Quantum Max Cut on a graph with 6 vertices and 9 edges

On 6 qubits, hᵢⱼ = (1 − SWAPᵢⱼ)/2 projects on a singlet. Bound the top eigenvalue λ of Σ hᵢⱼ over the 9 edges 1–2, 2–3, 2–4, 2–5, 2–6, 3–4, 3–6, 4–5, 5–6.

Bounds are rounded outwards (lower ones down, upper ones up). Percentages come from the printed bounds, and the share of λ that the matching achieves is rounded down.

Any state's score bounds λ from below. A maximum cut, {1,4,6} | {2,3,5}, misses 2–3, 2–5, and scores 7/2 as a product state. Singlets on the matching 1–2, 3–6, 4–5 leave 1/4 on the other edges, and score 3 + 6/4 = 4.5.

From above, a star of d edges has Σh ≤ (d+1)/2, so the positive parts of 2⟨h⟩ − 1 form a fractional matching. Its dual, yᵢ + yⱼ ≥ 1 with y = 1 on {2,4,6} (0 elsewhere), gives λ ≤ (9 + 3)/2 = 6.

Squares of Hermitian operators are nonnegative, and expand by h² = h and {hᵢⱼ, hᵢₖ} = (hᵢⱼ + hᵢₖ − hⱼₖ)/2. Images are under the 8 symmetries generated by (4 6) and (3 4)(5 6).
  (8 − 5h₁₂ − 2(h₂₃ + h₂₄ + h₂₅ + h₂₆))² = 64 − 35h₁₂ − 17(h₂₃ + h₂₄ + h₂₅ + h₂₆) − 5(h₁₃ + h₁₄ + h₁₅ + h₁₆) − 2(h₃₄ + h₃₅ + h₃₆ + h₄₅ + h₄₆ + h₅₆), weight 8
  (5 − 2h₂₃ − 3(h₃₄ + h₃₆))² = 25 − 10h₂₃ − 13.5(h₃₄ + h₃₆) − 3(h₂₄ + h₂₆) − 4.5h₄₆, weight 11, 4 images
The weighted sum is ≥ 0, with constant 8×64 + 4×11×25 = 1612. Dropping non-edges, each coefficient of −h should reach 313:
  1–2: 8×35 = 280, short by 33
  2–3, 2–4, 2–5, 2–6: 8×17 + 11×10 + 2×11×3 = 312, short by 1 each
  3–4, 3–6, 4–5, 5–6: 8×2 + 2×11×13.5 = 313
Since h ≤ 1, λ ≤ (1612 + 37)/313 < 5.2684.

Diagonalization certifies 4.99999 ≤ λ ≤ 5.00001. Measured from the lower end, the stars are 20% off and these squares 5.4%. At level k of a hierarchy, a semidefinite program finds the best sum of squares of degree-k polynomials in Paulis or swaps:
  Pauli level 1 (5 moments): λ ≤ 6.3751, 28% off
  swap level 1 (15 moments): λ ≤ 5.00001, <0.001% off
  Pauli level 2 (15 moments): λ ≤ 5.00001, <0.001% off
  swap level 2 (19 moments): λ ≤ 5.00001, <0.001% off

Total spin 3 scores 0. For each lower total spin S, the top eigenvalue, and its bound from swap level 1 with ⟨hS²⟩ = S(S+1)⟨h⟩ imposed:
  S = 2, irrep [5,1], dimension 6 − 1 = 5: 3; bound 3.001
  S = 1, irrep [4,2], dimension 15 − 6 = 9: 4.5; bound 4.501
  S = 0, irrep [3,3], dimension 20 − 15 = 5: 5; bound 5.001
Only S = 0 has a bound reaching λ.

By the printed squares alone, the matching achieves 4.5/5.2684 ≥ 85.4% of λ.